An exciton screened by a two-dimensional electron gas in a magnetic field

Static Thomas–Fermi screening with length r₀ = 30 gives v = 1/r − ∫₀^∞ e^(−t) dt/√(r² + 900t²). In excitonic units the relative motion in the continuum plane has H = −½∇² + V, with V = −v + 0.125r² for equal masses and zero pseudomomentum in a field B = 1. Enclose E, the lowest level with angular momentum m = 1.

Bounds are rounded outwards (lower ones down, upper ones up), and coefficients so as to raise the parabola. Gaps and percentages come from the printed numbers.

On radial functions, with measure r dr, H = −½(d²/dr² + (1/r)d/dr) + 0.5/r² + V. Near 0, v ≈ 1/r − (1/30) ln(33.69/r), and far out v ≈ 900/r³ − 7290000/r⁵. Since V ≥ −1/r, the Coulomb level with no nodes, n = 3/2, gives E ≥ −1²/(2·1.5²) = −2/9. V is concave in r², so it lies below the parabola −0.7652 + 0.2213r² that touches at r = 1.7. Its frequency is ω = √0.4426, so E ≤ −0.7652 + 2ω ≤ 0.5654.

The positive function ψ = r (r + 90)^(2700) exp(−(92/3)r) has
  Hψ/ψ = V − 4232/9 + 1/r + 82845/(r + 90) − 3643650/(r + 90)².
Interval arithmetic shows that this exceeds 0.36 everywhere, so by Barta's theorem E does too.
Some values, each from the unrounded v:
r | r·v | V | parabola | Hψ/ψ
0.05 | 0.989 | −19.8 | −0.765 | 0.650
0.2 | 0.966 | −4.82 | −0.756 | 0.572
0.4 | 0.941 | −2.33 | −0.730 | 0.512
0.8 | 0.900 | −1.04 | −0.624 | 0.432
1 | 0.882 | −0.757 | −0.544 | 0.404
2 | 0.808 | 0.0962 | 0.120 | 0.375
4 | 0.700 | 1.83 | 2.78 | 0.818
8 | 0.558 | 7.93 | 13.4 | 3.80

Temple's E ≥ ⟨H⟩ − variance/(ρ − ⟨H⟩) needs a floor ρ under all but one level of m = 1. Counting nodes in a staircase below V gives ρ = 1.48. The trial φ = r (1 + (14/15)r)exp(−1.6r) has Hφ = r (1.52 − (448/375)r)exp(−1.6r) + (V + 1/r)φ, so ⟨H⟩ ≈ 0.7238621 − 0.6920145 + 0.3914669 = 0.4233145, the first term being kinetic, with variance 0.0493. Subtracting 0.0493/1.06 gives E ≥ 0.376.

Lehmann's and Ritz's bounds from r (1 + (α − 2/3)r)exp(−αr), with a geometric sequence of α chosen afresh in each row. The moments (uncertified) are Ritz's, and the variance is that of the mixture with the highest Temple bound. Gaps are relative to the last ⟨v⟩.
functions | first α | ratio | ⟨r⟩ | ⟨v⟩ | variance | lower | upper | gap/⟨v⟩ | seconds, given the α
1 | 1.6 | – | 1.61 | 0.692 | 0.049 | 0.376 | 0.424 | 0.070 | 0.01
2 | 2 | 1.2 | 1.55 | 0.685 | 0.015 | 0.394 | 0.407 | 0.019 | 0.01
3 | 1.4 | 1.2 | 1.56 | 0.682 | 0.0063 | 0.3998 | 0.4039 | 0.0060 | 0.02
5 | 1 | 1.3 | 1.56 | 0.682 | 0.0035 | 0.4017 | 0.4029 | 0.0018 | 0.02
8 | 2 | 1.2 | 1.56 | 0.682 | 5.5e-5 | 0.402491 | 0.402522 | 4.5e-5 | 0.1
12 | 1 | 1.2 | 1.56 | 0.682 | 2.4e-6 | 0.4025163 | 0.4025181 | 2.6e-6 | 0.04
17 | 0.6 | 1.2 | 1.56 | 0.682 | 6.5e-8 | 0.402517811 | 0.402517870 | 8.7e-8 | 0.06

So 0.402517811 ≤ E ≤ 0.402517870. Half of the variance comes from r < 3.0 with one function, and from r < 4.3 with 17. Relative to ⟨v⟩, the earlier lower bounds fall short of the best upper one by 92% (Coulomb) and 6.2% (Barta).

Some low levels:
m, level | parabola | lower | upper
0, 1 | −0.27 | −1.80452 | −1.80451
1, 1 | 0.5654 | 0.40251 | 0.40252
0, 2 | 1.1693 | 0.59773 | 0.59775
2, 1 | 1.1693 | 1.10129 | 1.10131
1, 2 | 1.726 | 1.51341 | 1.51356
0, 3 | 2.263 | 1.76956 | 1.77014
So 2p lies at least 0.195 below 2s.